Delsarte–Yudin and Cohn–Woo three-point bounds for 32 particles on the sphere S¹³ with the Riesz repulsion 1/r¹²

N = 32 classical particles lie on the unit sphere in ℝ¹⁴, and r is the chord between two. The energy E sums 1/r¹² over all 496 pairs, and E₀ is its minimum.

Bounds are rounded outwards (lower ones down, upper ones up). The percentages that pairs and triples leave or close come from the printed bounds, and shares of the slack are rounded so that they add up.

With t = x·y = 1 − r²/2, a pair has f(t) = 1/(2 − 2t)⁶. The zonal polynomials of S¹³ are P₁ = t, P₂ = (14t² − 1)/13, P₃ = (16t³ − 3t)/13, P₄ = (96t⁴ − 32t² + 1)/65, … By the addition theorem, each structure factor S_k = 1 + (1/16) Σ_pairs P_k(t) is a sum of squares. For h = Σ c_k P_k,
E = 512 c₀ − 16 h(1) + Σ_pairs (f − h) + 16 Σ_(k≥1) c_k S_k,
so E₀ ≥ 512 c₀ − 16 h(1) if h ≤ f and c₁, c₂, … ≥ 0.

Where should h touch f? The uniform moments are ⟨t^j⟩ = 0, 1/14, 0, 3/224, … If S₁ to S_m vanished, a particle's 31 partners would have Σ t^j = 32⟨t^j⟩ − 1 = −1, 9/7, −1, −4/7, … up to j = m. Rule m, the Gauss or Radau quadrature for these sums, puts w partners at each root t of a polynomial. As f's derivatives are nonnegative, its Hermite interpolant there is an h ≤ f. Each has c_k ≥ 0, and proves E₀ ≥ 16 Σ w f. The last column is the rule's own 1 + Σ w P_(m+1)(t), which no real configuration can make negative. All entries are calculated from the unrounded t and w.
m | polynomial | t (w) | f(t) | lower bound | S_(m+1)
1 | 31t + 1 | −1/31 (31) | 0.01291 | 6.40 | −1.3
2 | (t + 1)(105t − 1) | −1 (1.28), 0.010 (29.72) | 0.0002441, 0.01655 | 7.87 | −0.35
3 | 119t² + 91t − 2 | −0.786 (2.06), 0.021 (28.94) | 0.0004813, 0.01779 | 8.252 | 2.0
At m = 4, the rule has a root outside (−1, 1). Rule 3 has S₅ = 0.71, S₆ = 1.1, S₇ = 0.90, S₈ = 1.1, S₉ = 1.0, and nothing negative up to k = 16, so by duality those degrees add nothing.

For an explicit h of degree 3, round the nodes to −0.8, −0.8, 0, 0 (doubled where h is tangent). Calculated unrounded and shown to 6 decimals, f's divided differences are
order 0: 0.000459, 0.000459, 0.015625, 0.015625
order 1: 0.001531, 0.018957, 0.09375
order 2: 0.021782, 0.093491
order 3: 0.089636
h = 0.000459 + 0.001531(t + 0.8) + 0.021782(t + 0.8)² + 0.089636(t + 0.8)²t
= 0.015625 + 0.09375t + 0.1652t² + 0.089636t³
= 0.027425 + 0.110557 P₁ + 0.1534 P₂ + 0.07283 P₃.
Here f − h = (t + 0.8)²t² f⁽⁴⁾(ξ)/24 ≥ 0, h(1) = 0.364212 and E₀ ≥ 8.21.

Could real particles follow rule 3? Call its shells A, B. The polynomials ℓ_a = Σ ℓ_ak P_k that are 1 on shell a and 0 on the others are 0.0265 − 1.2384 P₁, 0.9735 + 1.2384 P₁. Sums of their products would be uniform averages, so a pair in shell c, at t, would carry 32 Σ ℓ_ak ℓ_bk P_k(t)/n_k − ℓ_a(1)δ_bc − ℓ_b(1)δ_ac triangles with the other sides a and b, where n_k = 1, 14 counts harmonics. The table uses the unrounded t and ℓ.
ab on c | Gram determinant | count
AA on A | −1.825 | −0.309
AB on A | −0.21 | 1.369
BB on A | 0.38 | 27.572
AA on B | −0.21 | 0.097
AB on B | 0.38 | 1.962
BB on B | 0.999 | 25.979
The count is negative for AA on A. The count is positive, although a negative determinant forbids the triangle, for AB on A and AA on B. About one particle, each of its B partners would see others at azimuthal cosines −0.787 (×1.962), 0.021 (×25.979), so (from the unrounded values) their structure factors on S¹² would start 0, 0, 0.06, 1.98, 0.74, 1.01.

For three distinct particles x, y, z let u = x·y, v = x·z, p = y·z − uv and q = (1 − u²)(1 − v²). The zonal polynomials of the azimuths about x become Q₀ = 1, Q₁ = p, Q₂ = (13p² − q)/12, Q₃ = (5p³ − pq)/4, Q₄ = (85p⁴ − 30p²q + q²)/56, Q₅ = (323p⁵ − 170p³q + 15pq²)/168, … Averaged over triples, M_k[i, j] = 30⟨u^i v^j Q_k⟩ + ⟨u^(i+j) (1 − u²)^k⟩ is positive semidefinite, by the same addition theorem, and the Gram determinant requires q ≥ p². A semidefinite program adds this up to total degree D, and interval arithmetic verifies its bound.
D | moments | nearest shells t (w) with w > 0.06, uncertified | lower bound | seconds
6 | 22 | −1 (0.4), −0.68 (1.8), −0.02 (10), 0.05 (18.8) | 8.430 | 0.3
8 | 40 | −1 (0.1), −0.81 (1.4), −0.33 (2.1), 0.03 (26.8), 0.22 (0.6) | 8.793 | 0.5
10 | 66 | …, −0.78 (0.6), −0.62 (1), −0.14 (5), 0.05 (23.8), 0.27 (0.2) | 8.867 | 1.8
12 | 101 | …, −0.93 (0.3), −0.65 (1.5), −0.36 (0.6), −0.02 (18.5), 0.1 (9.9) | 8.920 | 5.5
14 | 146 | …, −0.69 (0.4), −0.61 (1.7), −0.09 (0.8), 0.0006 (21.8), 0.13 (5.9) | 8.930 | 15
16 | 203 | −1 (0.4), −0.62 (2.2), 0 (23.1), 0.13 (5.4) | 8.931 | 33

The best of 1000 numerical descents has, numerically, 2 kinds of site (22 + 10). Its pairs lie at t = −1 (×11), −2/3 (×15), −1/10 (×110), 0 (×220), 1/10 (×110), 1/6 (×30), where f = 0.0002441, 0.0007290, 0.008820, 0.01563, 0.02940, 0.04666. Its verified energy gives 8.931 ≤ E₀ ≤ 9.056. Pairs alone leave 8.9% of the upper bound. Triples close 22.1% of that at D = 6, 67.3% at D = 8, 76.5% at D = 10, 83.1% at D = 12, 84.3% at D = 14 and 84.5% at D = 16, leaving 1.4%.

At D = 8 the gain over pairs (uncertified) falls to 31% without M₀, 23% without M₁ and 85% without M₂. It stays above 95% without any one of q ≥ p², M₃ and M₄. At D = 16, S₁ to S₅ are 0, 0.0060, 0.16, 1.9, 0.69 in the relaxed optimum (where 0 means under 10⁻⁴) and 0, 0.0087, 0.053, 2.1, 0.31 in the trial. On the trial, the certificate's slack comes from penalized triangles (58%), M₂ (34%), M₀ (6%) and smaller terms (2%). No pair's slack can exceed the gap, so interval bounds on it show that a ground state has every r ≥ 0.85.